Band minimum with Rashba spin–orbit coupling, in a hexagonal lattice with plane group p6mm

A spin-½ particle in the infinite plane has H = p² + 0.6 p₁σy − 0.6 p₂σx + V, where p₁ and p₂ are the components of −i∇ along ∇x and across it (on the side of ∇y), and

V = −0.8 C₁ + 0.5 C₂
C₁ = cos(2x − y) + cos(x − 2y) + cos(x + y)
C₂ = cos(3x − 2y) + cos(3x − y) + cos(2x − 3y) + cos(2x + y) + cos(x − 3y) + cos(x + 2y)

The coordinates are the phases bᵢ·r of the cell's reciprocal basis, so ∇² = ∂x² + ∂x∂y + ∂y², with energies in units of ħ²b₁²/2m. Reciprocal vectors G = (h, j) have integer entries, and |G|² = h² + hj + j². Bound its least energy E₁ over all Bloch vectors.

Bounds are rounded outwards (lower ones down, upper ones up), and squared distances are rounded up. Percentages come from the printed numbers.

Term by term V ≥ −(0.8×3 + 0.5×6) = −5.4, and subdividing the cell proves V ≥ v = −3.91. First bound E₀, the least energy of p² + V, whose eigenfunction is positive and so fully symmetric.

function | t = p² | mean square
f₁ = 1 | 0 | 1
f₂ = cos x + cos y + cos(x − y) | 1 | 3/2
f₃ = cos(2x − y) + cos(x − 2y) + cos(x + y) | 3 | 3/2
f₄ = cos 2x + cos 2y + cos(2x − 2y) | 4 | 3/2
f₅ = cos(3x − 2y) + cos(3x − y) + cos(2x − 3y) + cos(2x + y) + cos(x − 3y) + cos(x + 2y) | 7 | 3
f₆ = cos 3x + cos 3y + cos(3x − 3y) | 9 | 3/2
f₇ = cos(4x − 2y) + cos(2x − 4y) + cos(2x + 2y) | 12 | 3/2
f₈ = cos(4x − 3y) + cos(4x − y) + cos(3x − 4y) + cos(3x + y) + cos(x − 4y) + cos(x + 3y) | 13 | 3
f₉ = cos 4x + cos 4y + cos(4x − 4y) | 16 | 3/2
f₁₀ = cos(5x − 3y) + cos(5x − 2y) + cos(3x − 5y) + cos(3x + 2y) + cos(2x − 5y) + cos(2x + 3y) | 19 | 3

C₁f₁ = f₃
C₂f₁ = f₅
Vf₁ = −0.8 f₃ + 0.5 f₅
C₁f₃ = (3/2) f₁ + f₃ + f₆ + (1/2) f₇
C₂f₃ = f₂ + f₄ + (1/2) f₅ + (1/2) f₈ + f₉ + (1/2) f₁₀
Vf₃ = −1.2 f₁ + 0.5 f₂ − 0.8 f₃ + 0.5 f₄ + 0.25 f₅ − 0.8 f₆ − 0.4 f₇ + 0.25 f₈ + 0.5 f₉ + 0.25 f₁₀

Orthogonal to f₁ and f₃, p² + V ≥ t + v ≥ 1 − 3.91 = −2.91. So E = −2.965 is a lower bound if the Schur complement of p² + V − E on f₁ and f₃ is nonnegative. Each other function lowers that by at most the product of its couplings over t + v − E, which leaves [[a, b], [b, c]], with
a = 2.965 − 0.75/6.055 ≥ 2.8411
c = 7.7475 − 0.375/0.055 − 0.375/3.055 − 0.1875/6.055 − 0.96/8.055 − 0.24/11.055 − 0.1875/12.055 − 0.375/15.055 − 0.1875/18.055 ≥ 0.5838
|b| = |−1.2 − 0.375/6.055| ≤ 1.262
As a > 0 and ac ≥ b², E₀ ≥ −2.965. From above, f₁ + u f₃ has energy (−2.4 u + 3.3 u²)/(1 + 1.5 u²), and u = 0.31 gives E₀ ≤ −0.373. More functions give −0.6278 ≤ E₀ ≤ −0.6277.

Without V the least energy is min [p² − 0.6 |p|] = −0.09, so E₁ ≥ −4.000. Multiplying the minimizing spinor plane wave by that eigenfunction gives E₁ ≤ E₀ − 0.09 ≤ −0.717. Completing squares, H = (p₁ + 0.3σy)² + (p₂ − 0.3σx)² − 0.18 + V. A gauge field, even a matrix one, can't bring the kinetic energy below that of the spinor's modulus, so this diamagnetic inequality gives E₁ ≥ E₀ − 0.18 ≥ −0.808. Or give a share s of p² to the spin terms and the rest to V, and add the two parts' least energies. These rows include the best of s = 0.1, 0.2, …, 0.9:

s | spin part ≥ | lattice part ≥ | E₁ ≥
0.1 | −0.900 | −0.722 | −1.622
0.3 | −0.300 | −0.971 | −1.271
0.5 | −0.180 | −1.323 | −1.503

V's symmetries, with the spin turned to match, and time reversal leave 1/12 of the zone, a triangle with corners Γ = (0, 0), M = (1/2, 0) and K = (1/3, 1/3). Keep 374 spinor waves, and use H ≥ p² − 0.6 |p| − 3.91 on the rest, with |p| ≥ |G| − max |k|, in a Schur complement at energy 0.4, to get a lower matrix. Cut the domain into cells, and let μ be the lower matrix's least eigenvalue at k, which is at most the lowest band there. For any point c, μ − |k − c|² is concave in k, so its least value at the corners bounds the whole cell. With rounded entries, eight triangles give E₁ ≥ −0.787:

corners | μ there | c | squared distance to c | least difference
Γ, (1/4, 0), (1/6, 1/6) | −0.734, −0.767, −0.770 | (0.14, 0.1) | 0.044, 0.012, 0.007 | −0.779
(1/6, 1/6), (1/3, 1/12), (1/4, 1/4) | −0.770, −0.769, −0.773 | (0.25, 0.18) | 0.009, 0.009, 0.005 | −0.779
(1/4, 0), M, (1/6, 1/6) | −0.767, −0.757, −0.770 | (0.31, 0.1) | 0.020, 0.028, 0.016 | −0.787
(1/4, 1/4), (1/3, 1/12), (1/3, 5/24) | −0.773, −0.769, −0.772 | (0.28, 0.18) | 0.004, 0.008, 0.006 | −0.778
(1/4, 1/4), (1/3, 5/24), K | −0.773, −0.772, −0.774 | (0.29, 0.29) | 0.005, 0.006, 0.006 | −0.780
(1/3, 1/12), (5/12, 1/6), (1/3, 5/24) | −0.769, −0.770, −0.772 | (0.36, 0.14) | 0.006, 0.006, 0.004 | −0.776
(1/3, 1/12), M, (5/12, 1/6) | −0.769, −0.757, −0.770 | (0.38, 0.13) | 0.007, 0.016, 0.005 | −0.776
(1/3, 5/24), (5/12, 1/6), K | −0.772, −0.770, −0.774 | (0.36, 0.27) | 0.007, 0.009, 0.004 | −0.779

Ritz's value at K gives E₁ ≤ −0.773737. The slack is the distance to the best upper bound, as a share of E₀ − E₁ ≈ 0.146. Now bisect the worst cell repeatedly, each half keeping its parent's bound if that is better. Here the corner values and distances aren't rounded.

method | E₁ ≥ | slack | time
diamagnetic | −0.808 | 23% | –
sharing, s = 0.3 | −1.271 | 341% | –
one triangle | −0.839 | 45% | 0.2 s
eight triangles | −0.785 | 7.7% | 2.0 s
30 triangles | −0.77427 | 0.37% | 7.6 s
120 triangles | −0.773739 | 0.0014% | 33 s

So −0.773739 ≤ E₁ ≤ −0.773737. At Γ the band is at least −0.734, so the minimum isn't there. The spin terms gain between 1.62 and 1.63 times what they do without V. At other couplings:

spin–orbit terms times | E₀ − E₁ | without V | a near-best k
0.5 | [0.034, 0.035] | 0.023 | (0.11, 0.06)
1 | [0.145, 0.147] | 0.090 | (0.33, 0.33)
1.5 | [0.344, 0.345] | 0.203 | (0.33, 0.33)